Rydberg blockade on a king's graph with vacancies (18 atoms), at detuning Δ = 2

18 atoms sit on a square grid of spacing 1 (dots are empty):
  1  2  3  4  .
  5  6  .  .  7
  8  .  9 10  .
 11 12 13 14 15
 16  . 17 18  .
A radius of 1.6 blockades 36 pairs. No such pair may be doubly excited. In units of half the Rabi frequency, H = −Σ σˣᵢ − Δk on the allowed configurations, where k counts excited atoms and Δ = 2. Bound the lowest energy E₀.

Bounds, including those on Hψ/ψ, ⟨k⟩ and the cliques' levels, are rounded outwards (lower ones down, upper ones up). Widths come from the printed bounds.

Keeping the blockade only inside the cliques {1,2,5,6}, {3}, {4,7}, {8}, {9,10,13,14}, {11,12,16}, {15}, {17,18} enlarges the space, which can only lower the energy. Each clique is then a superatom whose drive grows as √size, with lowest level −(2 + √(4 + 4×4))/2 > −3.237, −(2 + √(4 + 4×3))/2 = −3, −(2 + √(4 + 4×2))/2 > −2.733 and −(2 + √(4 + 4×1))/2 > −2.415, so E₀ ≥ −2×3.237 − 3 − 2×2.733 − 3×2.415 = −22.185.

Off-diagonal elements are ≤ 0, so E₀ ≥ min Hψ/ψ for any ψ > 0 (Barta). The N(k) configurations with k excitations leave at most F(k) atoms free to be excited. Take ψ = 1.24ᵏ. Then Hψ/ψ (last column) is lowest for an excited set that leaves the most free:
k | N | such a set | its free atoms | F | −k/1.24 − 2k − 1.24F ≥
0 | 1 | {} | {1…18} | 18 | −22.32
1 | 18 | {4} | {1,2,5,6,8…18} | 15 | −21.41
2 | 117 | {1,3} | {7…18} | 12 | −20.5
3 | 345 | {1,3,7} | {8,9,11…18} | 10 | −20.82
4 | 481 | {1,3,8,16} | {7,9,10,13,14,15,17,18} | 8 | −21.15
5 | 310 | {1,3,7,8,16} | {9,13,14,15,17,18} | 6 | −21.48
6 | 98 | {1,3,7,8,9,16} | {15,17,18} | 3 | −20.56
7 | 16 | {1,3,7,8,9,15,16} | {17} | 1 | −20.89
8 | 1 | {1,3,7,8,9,15,16,17} | {} | 0 | −22.46
So this ψ gives E₀ ≥ −22.46. From above, ψ = 3.7ᵏ weights the rows by N×13.69ᵏ, mostly k = 5 (4.3%), k = 6 (18.5%), k = 7 (41.3%) and k = 8 (35.4%). The unrounded weights give ⟨k⟩ ≥ 7.067, so E₀ ≤ −(2 + 2/3.7)⟨k⟩ ≤ −17.95.

Now let ψ be any function of k. Barta gives E₀ ≥ −21.03 if every ratio r(k) = ψ(k+1)/ψ(k) has F(k)r(k) ≤ 21.03 − 2k − k/r(k−1). Rounding each down:
  r(0) = 21.03/18 → 1.168
  r(1) = (21.03 − 2 − 1/1.168)/15 → 1.211
  r(2) = (21.03 − 4 − 2/1.211)/12 → 1.281
  r(3) = (21.03 − 6 − 3/1.281)/10 → 1.268
  r(4) = (21.03 − 8 − 4/1.268)/8 → 1.234
  r(5) = (21.03 − 10 − 5/1.234)/6 → 1.163
  r(6) = (21.03 − 12 − 6/1.163)/3 → 1.29
  r(7) = (21.03 − 14 − 7/1.29)/1 → 1.603
and finally 21.03 − 16 − 8/1.603 ≈ 0.039 ≥ 0. This is a tridiagonal eigenproblem with squared off-diagonals (k+1)F(k) = 18, 30, 36, 40, 40, 36, 21, 8. Rayleigh's upper bound replaces F(k) by its mean (k+1)N(k+1)/N(k), giving 18, 2²×117/18 ≈ 26.0, 3²×345/117 ≈ 26.5, 4²×481/345 ≈ 22.3, 5²×310/481 ≈ 16.1, 6²×98/310 ≈ 11.4, 7²×16/98 ≈ 8.00, 8²×1/16 ≈ 4.00.

Barta's and Rayleigh's bounds, each optimized separately, with parameters counted after symmetry and widths relative to the 3.367 that driving provably gains below −16:
  ψ(k), from the two tridiagonal eigenvalues (8 parameters): [−21.0261, −17.9861], 90%
  a factor per excited atom (18 parameters, 0.2 s): [−20.1475, −19.3639], 23%
  × a function of k (25 parameters): [−19.6841, −19.3645], 9.5%
  × a factor per free atom (41 parameters, 1 s): [−19.3836, −19.3669], 0.50%
  × pair factors at distance 2 in the blockade graph (75 parameters, 4 s): [−19.3751, −19.3669], 0.24%
  eigenvector (all 1387 configurations): [−19.3671, −19.3670]

Eigenvectors also give E₀ ≥ −17.71 at Δ = 1.75 and −21.0779 at 2.25. By concavity in Δ, the ground state's ⟨k⟩ lies between 4(19.367 − 17.71) = 6.628 and 4(21.0779 − 19.367) = 6.8436.